Three different atoms in a one-dimensional trap

Atoms A, B and C of masses 1, 1 and 2 move on a continuous line, each in a harmonic trap with ħ = ω = 1. Pairs repel by gδ(x − x′), with g(AB) = 5, g(AC) = 5 and g(BC) = 2. E is the third level of even parity of the internal motion, without the centre of mass's ½.

Bounds are rounded outwards (lower ones down, upper ones up). Gaps come from the printed numbers.

In mass-scaled coordinates this is a plane oscillator, where a pair of reduced mass μ makes a δ line of strength γ = g√μ: 5√(1/2) = 3.5355 for AB, 5√(2/3) = 4.0825 for AC and 2√(2/3) = 1.6330 for BC. Each ordering fills a wedge of angle φ, with cos²φ = (1/2) × (2/3)/1² = 1/3 (54.736°) for BAC, cos²φ = (1/2) × (2/3)/1² = 1/3 (54.736°) for ABC and cos²φ = (2/3) × (2/3)/2² = 1/9 (70.529°) for ACB. Free levels are 1, 3, 3, 3, 5, 5, 5, 5, …, and hard cores on all three pairs give 1 + 180°/54.736° in ABC, so 3 ≤ E ≤ 4.289.

In the free states with (2, 0), (1, 1) and (0, 2) quanta along and across AB, √π V = 3.5355 × [[1, 0, 0], [0, 0, 0], [0, 0, 1/2]] + 4.0825 × [[1/3, 0, 1/3], [0, 2/3, 1/3], [1/3, 1/3, 1/2]] + 1.6330 × [[1/3, 0, 1/3], [0, 2/3, −1/3], [1/3, −1/3, 1/2]] ≈ [[5.441, 0, 1.905], [0, 3.810, 0.817], [1.905, 0.817, 4.626]], with eigenvalues 2.700, 4.111 and 7.065, so first order estimates 3 + 4.111/√π = 5.319, beyond even the hard-core value.

Weinstein weakens each line by letting it act on only n Hermite modes. With G their free resolvent, each negative eigenvalue of 1/γ + G(ε) is a level lifted above ε. Take ε = 3.34 and the mode exp(−x²/2), which leaves 2.84 for the motion across. On one line G = Γ(−1.17)/2Γ(−0.67) = −0.7044. Between lines √π G = Σⱼ C(2j, j) 4⁻ʲ cos²ʲφ/(2j + 1 − ε):
AB and AC: −1/2.34 − (1/6)/0.34 + (1/24)/1.66 + (5/432)/3.66 + (35/10368)/5.66 + …, so the whole series gives G = −0.5013
AB and BC: −1/2.34 − (1/6)/0.34 + (1/24)/1.66 + (5/432)/3.66 + (35/10368)/5.66 + …, so G = −0.5013
AC and BC: −1/2.34 − (1/18)/0.34 + (1/216)/1.66 + (5/11664)/3.66 + 4.17×10⁻⁵/5.66 + …, so G = −0.3317.
On AB, AC and BC, 1/γ + G = [[0.2828 − 0.7044, −0.5013, −0.5013], [−0.5013, 0.2449 − 0.7044, −0.3317], [−0.5013, −0.3317, 0.6124 − 0.7044]], with eigenvalues −1.24, −0.0013 and 0.273. Of four free levels under 3.34, two can stay, so E ≥ 3.34. At 3.39, [[−0.305, −0.460, −0.460], [−0.460, −0.343, −0.315], [−0.460, −0.315, 0.025]] lifts one of four, too few.

Rayleigh–Ritz with polynomials in each wedge's polar coordinates gives upper bounds. Gaps are relative to the shift from 3, about 0.910.
n | trial functions | lower | upper | gap | time
1 | hard cores | 3.34 | 4.29 | 104% | 0.11 s
2 | 19 | 3.907 | 3.983 | 8.4% | 0.12 s
4 | 61 | 3.909889 | 3.909952 | 0.0069% | 0.15 s
8 | 127 | 3.9099359 | 3.9099431 | 0.00079% | 0.25 s
16 | 271 | 3.9099412 | 3.9099430 | 0.00020% | 0.42 s
32 | 433 | 3.90994241 | 3.90994297 | 6.2×10⁻⁵% | 1.1 s
So 3.90994241 ≤ E ≤ 3.90994297. Eight modes give 3.899 without AB (whose trial ⟨V⟩ is 0.017), 3.683 without AC (whose trial ⟨V⟩ is 0.190) and 3.770 without BC (whose trial ⟨V⟩ is 0.110).

The same methods enclose the other low levels of this symmetry.
level | free | bounds (lower at n = 8) | all cores hard
lowest | 1 | [2.8317, 2.8331] | 1 + 180°/70.529° ≈ 3.552 in ACB
second | 3 | [3.693353, 3.693420] | 1 + 180°/54.736° ≈ 4.289 in BAC
fourth | 3 | [4.7059, 4.7104] | 3 + 180°/70.529° ≈ 5.552 in ACB
fifth | 5 | [5.481622, 5.481635] | 1 + 360°/70.529° ≈ 6.104 in ACB
sixth | 5 | [5.64197, 5.64216] | 3 + 180°/54.736° ≈ 6.289 in BAC

Scaling all couplings:
g(AB), g(AC), g(BC) | lower at n = 16 | upper
0.5, 0.5, 0.2 | 3.2026538 | 3.2026543
2.5, 2.5, 1 | 3.6646622 | 3.6646661
10, 10, 4 | 4.0868996 | 4.0869000
50, 50, 20 | 4.2479365 | 4.2479369